⁴¹K in the s1/2–d3/2–f7/2 shell model with a surface delta force

⁴¹K is modelled as five protons and eight neutrons outside an inert ²⁸Si core, in the finite basis of the orbits 1s1/2, 0d3/2 and 0f7/2 at ε = 0, 1.3 and 3.6 MeV. They interact only through the surface delta force −4πA δ(Ω₁₂), with all radial integrals set to 1 and A = 0.7 MeV for pairs of isospin 0 and 0.5 MeV for isospin 1. Bound the ground-state energy E, the lowest of 472,669 levels.

Bounds are rounded outwards (lower ones down, upper ones up). Gaps come from the printed numbers, and each set of other percentages is rounded to sum to 100%, counting any unlisted rest.

Some diagonal elements of the interaction V, in MeV:
d3/2–d3/2, J = 0…3: −1.00, −0.84, −0.20, −0.84
d3/2–f7/2, J = 2…5: −2.40, −0.80, −0.53, −1.02 (T = 0) and 0, −0.19, 0, −0.61 (T = 1)
f7/2–f7/2, J = 0…7: −2.00, −1.47, −0.48, −0.69, −0.23, −0.66, −0.12, −1.14
Between J = 0 pairs in s1/2, d3/2, f7/2, V ≈ [−0.50, −0.71, −1.00; −0.71, −1.00, −1.41; −1.00, −1.41, −2.00].

Average over all determinants of protons (s1/2)² (d3/2)³, neutrons (s1/2)² (d3/2)⁴ (f7/2)². Pair counts times means of the unrounded V, isospin 0 then 1, are 3·(−0.700) + 3·(−0.500) for s1/2–s1/2, 7·(−1.050) + 21·(−0.250) for s1/2–d3/2, 2·(−1.050) + 6·(−0.250) for s1/2–f7/2, 7.5·(−0.840) + 13.5·(−0.333) for d3/2–d3/2, 3·(−1.050) + 11·(−0.250) for d3/2–f7/2 and 1·(−0.286) for f7/2–f7/2. With Σε = 16.3, this centroid gives E ≤ −20.48.

H is the sum over 78 pairs of V + (ε₁ + ε₂)/12, whose lowest eigenvalues, with their (J, T), are at least −3.112 (0⁺, 1), −2.860 (1⁺, 0), −1.992 (2⁻, 0) and −1.540 (4⁻, 0). So E ≥ 78·(−3.112) ≥ −242.74. By Sasaki's bound one pair state holds at most (13 − 1)/2 = 6 pairs, so filling the multiplets gives E ≥ 18·(−3.112) + 18·(−2.860) + 30·(−1.992) + 12·(−1.540) ≥ −185.74.

Minimizing ⟨H⟩ over two-body density matrices that obey necessary conditions gives a lower bound. Coupled to good angular momentum, the matrix has 47 entries, with ⟨T²⟩ ≥ 15/4. D, Q and G require ⟨O†O⟩ ≥ 0 for O = aa, a†a† and a†a, and T1 and T2 require ⟨O†O + OO†⟩ ≥ 0 for a†a†a† and a†a†a, in blocks labelled by the rank, parity and isospin of O. Where a row's optimum clearly violates a block not yet imposed, one is named. The last row gives up isospin averaging, to fix exactly Z = 5 valence protons.
conditions | blocks, largest size | E ≥ | gap | violated eigenvalue | time
D | 18, 4 | −242.71 | 3868% | G(1⁺, 0): −6.4 | 40 ms
DQ | 36, 4 | −242.30 | 3861% | G(1⁺, 0): −5.5 | 70 ms
DG | 42, 5 | −35.94 | 176% | Q(1⁺, 0): −0.14 | 90 ms
DQG | 60, 5 | −35.83 | 174% | T2(1/2⁺, 1/2): −0.27 | 0.1 s
+T1 | 93, 13 | −34.38 | 148% | T2(3/2⁻, 1/2): −0.18 | 0.2 s
+T2 | 132, 38 | −30.14 | 73% | – | 0.7 s
+sharp Z | 144, 76 | −28.08 | 36% | – | 7 s
From above, Hartree–Fock (0.3 s) gives −21.64 and diagonalization in the better parity sector (236,360 states, 40 s) gives −26.08. So −28.08 ≤ E ≤ −26.08 MeV, with the lower bound from the +sharp Z row, whose own certificate isn't printed. Gaps to that upper bound are shares of 5.60 MeV, the trial state's gain below the centroid.

In the trial state, the DQG certificate's squares make up its gap of 9.75 MeV (G 84%, D 15%, Q 1%). Of its 24 G blocks, these matter most. Listed, from unrounded values, are the lowest eigenvalue at the DQ optimum, the MeV lost if the block is dropped, its squares' value in the trial state, and the main transitions in its leading square.
block | eigenvalue | loss | value | transitions
(1⁺, 0) | −5.50 | 7.6 | 0.67 | 66% f7/2→f7/2, 30% d3/2→d3/2, 4% s1/2→s1/2
(3⁺, 0) | −5.50 | 4.9 | 0.15 | 98% f7/2→f7/2
(1⁺, 1) | −1.50 | 4.6 | 1.26 | 47% f7/2→f7/2, 20% d3/2→d3/2, 15% d3/2→s1/2
(2⁻, 1) | −1.40 | 3.4 | 1.61 | 78% f7/2→d3/2, 22% d3/2→f7/2
(2⁻, 0) | −5.14 | 2.5 | 0.29 | 84% f7/2→d3/2, 16% d3/2→f7/2
(5⁺, 0) | −4.81 | 1.1 | 0.15 | 100% f7/2→f7/2
(4⁻, 0) | −5.14 | 1.0 | 0.52 | 51% f7/2→d3/2, 25% f7/2→s1/2, 19% d3/2→f7/2
(3⁻, 0) | −5.14 | 0.97 | 0.61 | 42% f7/2→s1/2, 23% f7/2→d3/2, 22% s1/2→f7/2

The orbits' occupations (uncertified), and the number of pairs in the fullest J = 0 isotriplet, with I the total spin:
optimum | s1/2 | d3/2 | f7/2 | pairs | ⟨I²⟩
DQ | 2.00 | 4.00 | 7.00 | 78.00 | −1394.3
DQG | 2.69 | 4.50 | 5.81 | 3.63 | 0.7
+T1 | 2.89 | 5.00 | 5.11 | 3.51 | 0.04
+T2 | 3.45 | 5.85 | 3.70 | 3.23 | 5.6
Hartree–Fock | 3.91 | 7.09 | 2.00 | 2.86 | 10.4
diagonalization | 3.60 | 6.06 | 3.34 | 2.95 | 3.8

With ⟨H⟩ ≤ −26.08 added, the last rung proves that the lowest state has, on average, 2.13 to 4.00 nucleons in s1/2, 3.81 to 7.29 in d3/2 and 2.38 to 5.93 in f7/2.